Sturmian bounds for BeLiH₄¹⁰⁺ as a piece of the diamond lattice

Nuclei 1–6, of charges 3, 4, 1, 1, 1, 1, are fixed at (0,1,2), (1,0,1), (1,2,3), (2,1,0), (3,2,1) and (4,3,0), in units of 0.5/√3. An electron in ℝ³, at distances r₁, …, r₆ from them, has H = −½Δ − 3/r₁ − 4/r₂ − 1/r₃ − 1/r₄ − 1/r₅ − 1/r₆ in atomic units. We enclose its ground energy E.

Bounds are rounded outwards (lower ones down, upper ones up), and the ratios Mv/v up for E's lower bound and down for its upper one. Gaps and percentages of −E come from the printed bounds.

The point group is C₁, and no two sites are equivalent. The table gives the distances Rᵢⱼ, the potential of the other charges Zⱼ, and ⟨H⟩ (rounded up) in each nucleus's own 1s orbital. Distances, overlaps and matrices are shown rounded, but used unrounded.
site | to 1 | to 2 | to 3 | to 4 | to 5 | to 6 | Σ Zⱼ/Rᵢⱼ | 1s energy
1 | 0 | 0.5 | 0.5 | 0.816 | 0.957 | 1.41 | 13.0 | −16.1
2 | 0.5 | 0 | 0.816 | 0.5 | 0.816 | 1.26 | 11.2 | −18.7
3 | 0.5 | 0.816 | 0 | 0.957 | 0.816 | 1.26 | 14.0 | −8.53
4 | 0.816 | 0.5 | 0.957 | 0 | 0.5 | 0.816 | 15.9 | −8.88
5 | 0.957 | 0.816 | 0.816 | 0.5 | 0 | 0.5 | 13.3 | −8.47
6 | 1.41 | 1.26 | 1.26 | 0.816 | 0.5 | 0 | 9.32 | −7.25
Site 2 gives E ≤ −18.7, and merging all 11 units of charge gives E ≥ −60.5.

In the inner product of −½Δ + k²/2, k/rᵢ = Σₙ Pᵢₙ/n, where Pᵢₙ projects on the n² Sturmians of shell n about site i (hydrogen orbitals, all with exponent k). So H ≥ −k²/2 exactly when K = Σ ZᵢPᵢₙ/n is at most k (Birman–Schwinger). Past shell N, replacing 1/n by 1/(N+1) raises K and gives a lower bound on E, while replacing it by 0 gives an upper bound. As Σₙ Pᵢₙ = 1, either leaves a finite matrix.

For N = 1, K ≤ 5.5 + ½Σ ZᵢPᵢ₁, and that sum's nonzero eigenvalues are those of Mᵢⱼ = S(Rᵢⱼ)Zⱼ, with the overlap S(R) = (1+kR)e^(−kR). For a positive v, the top one lies between the least and greatest (Mv)ᵢ/vᵢ (Collatz–Wielandt). At k = 7.7, S(0.5) = 0.103, S(0.816) = 0.014, S(0.957) = 0.0053, S(1.26) = 0.00066 and the rest are under 0.0005. Here are M and a v:
M | 1 | 2 | 3 | 4 | 5 | 6 | v | Mv/v
1 | 3 | 0.413 | 0.103 | 0.014 | 0.005 | <0.001 | 1 | 3.948
2 | 0.310 | 4 | 0.014 | 0.103 | 0.014 | 0.001 | 2 | 4.221
3 | 0.310 | 0.054 | 1 | 0.005 | 0.014 | 0.001 | 1 | 1.438
4 | 0.041 | 0.413 | 0.005 | 1 | 0.103 | 0.014 | 1 | 1.989
5 | 0.016 | 0.054 | 0.014 | 0.103 | 1 | 0.103 | 1 | 1.345
6 | 0.001 | 0.003 | 0.001 | 0.014 | 0.103 | 1 | 1 | 1.124
So K ≤ 5.5 + 4.221/2 ≤ 7.7, and E ≥ −29.645.
For the upper bound, K ≥ Σ ZᵢPᵢ₁. At k = 4.8, S(0.5) = 0.308, S(0.816) = 0.098, S(0.957) = 0.056, S(1.26) = 0.017 and S(1.41) = 0.0088. Here are M and a v:
M | 1 | 2 | 3 | 4 | 5 | 6 | v | Mv/v
1 | 3 | 1.234 | 0.308 | 0.098 | 0.056 | 0.009 | 6 | 4.806
2 | 0.925 | 4 | 0.098 | 0.308 | 0.098 | 0.017 | 8 | 4.846
3 | 0.925 | 0.391 | 1 | 0.056 | 0.098 | 0.017 | 2 | 5.472
4 | 0.293 | 1.234 | 0.056 | 1 | 0.308 | 0.098 | 3 | 5.016
5 | 0.169 | 0.391 | 0.098 | 0.308 | 1 | 0.308 | 1 | 6.263
6 | 0.026 | 0.067 | 0.017 | 0.098 | 0.308 | 1 | 0 | –
So K reaches 4.806 ≥ 4.8, and E ≤ −11.52.

More shells, with k tuned, give these bounds in interval arithmetic.
N | functions | tail 11/(N+1) | lower | upper | gap/(−E) | time
1 | 6 | 11/2 | −28.7 | −11.6 | 86% | 20 ms
2 | 30 | 11/3 | −22.4 | −15.6 | 34% | 20 ms
3 | 84 | 11/4 | −20.9 | −17.9 | 15% | 30 ms
4 | 180 | 11/5 | −20.4 | −18.8 | 8.1% | 60 ms
6 | 546 | 11/7 | −20.02 | −19.58 | 2.2% | 0.3 s
8 | 1224 | 11/9 | −19.94 | −19.75 | 0.96% | 1.7 s
9 | 1710 | 11/10 | −19.93 | −19.78 | 0.76% | 2.9 s
From N = 6 to 9 the gap falls like N^−2.7. The upper bound passes site 2's −18.7 by N = 4. An uncertified Ritz calculation in 321 Gaussians gives −19.87.

A cut only misprices the weight beyond it. Here, uncertified, are the N = 9 trial state's weights ⟨Pᵢₙ⟩ in percent, the Gaussians' ⟨1/rᵢ⟩ = −∂E/∂Zᵢ, and the same derivative of the N = 2 lower bound.
site | n=1 | 2 | 3 | 4 | 5 | 6 | 7 | n>7 | ⟨1/rᵢ⟩ | at N=2
1 | 31.3 | 36.1 | 21.5 | 4.8 | 2.3 | 1.1 | 0.7 | 2.2 | 2.65 | 2.98
2 | 70.1 | 22.7 | 5.1 | 0.9 | 0.5 | 0.2 | 0.1 | 0.4 | 3.83 | 5.07
3 | 3.3 | 18.5 | 35.4 | 23.5 | 7.3 | 3.9 | 2.0 | 6.1 | 1.49 | 1.99
4 | 8.1 | 31.7 | 37.8 | 12.7 | 3.8 | 1.7 | 1.0 | 3.2 | 1.85 | 2.22
5 | 1.2 | 9.4 | 29.0 | 33.0 | 12.5 | 5.3 | 2.7 | 6.9 | 1.27 | 1.90
6 | <0.1 | 0.5 | 3.9 | 14.8 | 27.5 | 22.9 | 9.8 | 20.6 | 0.806 | 1.86
So ⟨−½Δ⟩ ≈ −19.87 + 3×2.65 + 4×3.83 + 1.49 + 1.85 + 1.27 + 0.806 ≈ 8.8. Cutting only some sites from 6 shells to 2 drops the lower bound from −20.02 to −20.73 for {6} (3.6% of −E), −20.39 for {5} (1.9%), −20.33 for {1} (1.6%), −20.30 for {3} (1.4%), −20.17 for {4} (0.76%) and −20.09 for {2} (0.35%).

Taking one nucleus away, with the others fixed, releases its repulsion less the rise in E:
removed | N | new E | repulsion lost | net energy released
1 | 8 | [−13.43, −13.25] | [38.92, 38.93] | [32.24, 32.58]
2 | 8 | [−9.603, −9.524] | [44.97, 44.98] | [34.56, 34.81]
3 | 8 | [−18.49, −18.31] | [13.96, 13.97] | [12.34, 12.68]
4 | 8 | [−18.15, −17.97] | [15.94, 15.95] | [13.98, 14.32]
5 | 8 | [−18.69, −18.51] | [13.25, 13.26] | [11.83, 12.17]
6 | 8 | [−19.12, −19.00] | [9.31, 9.32] | [8.38, 8.66]
Losing nucleus 2 provably releases most among these.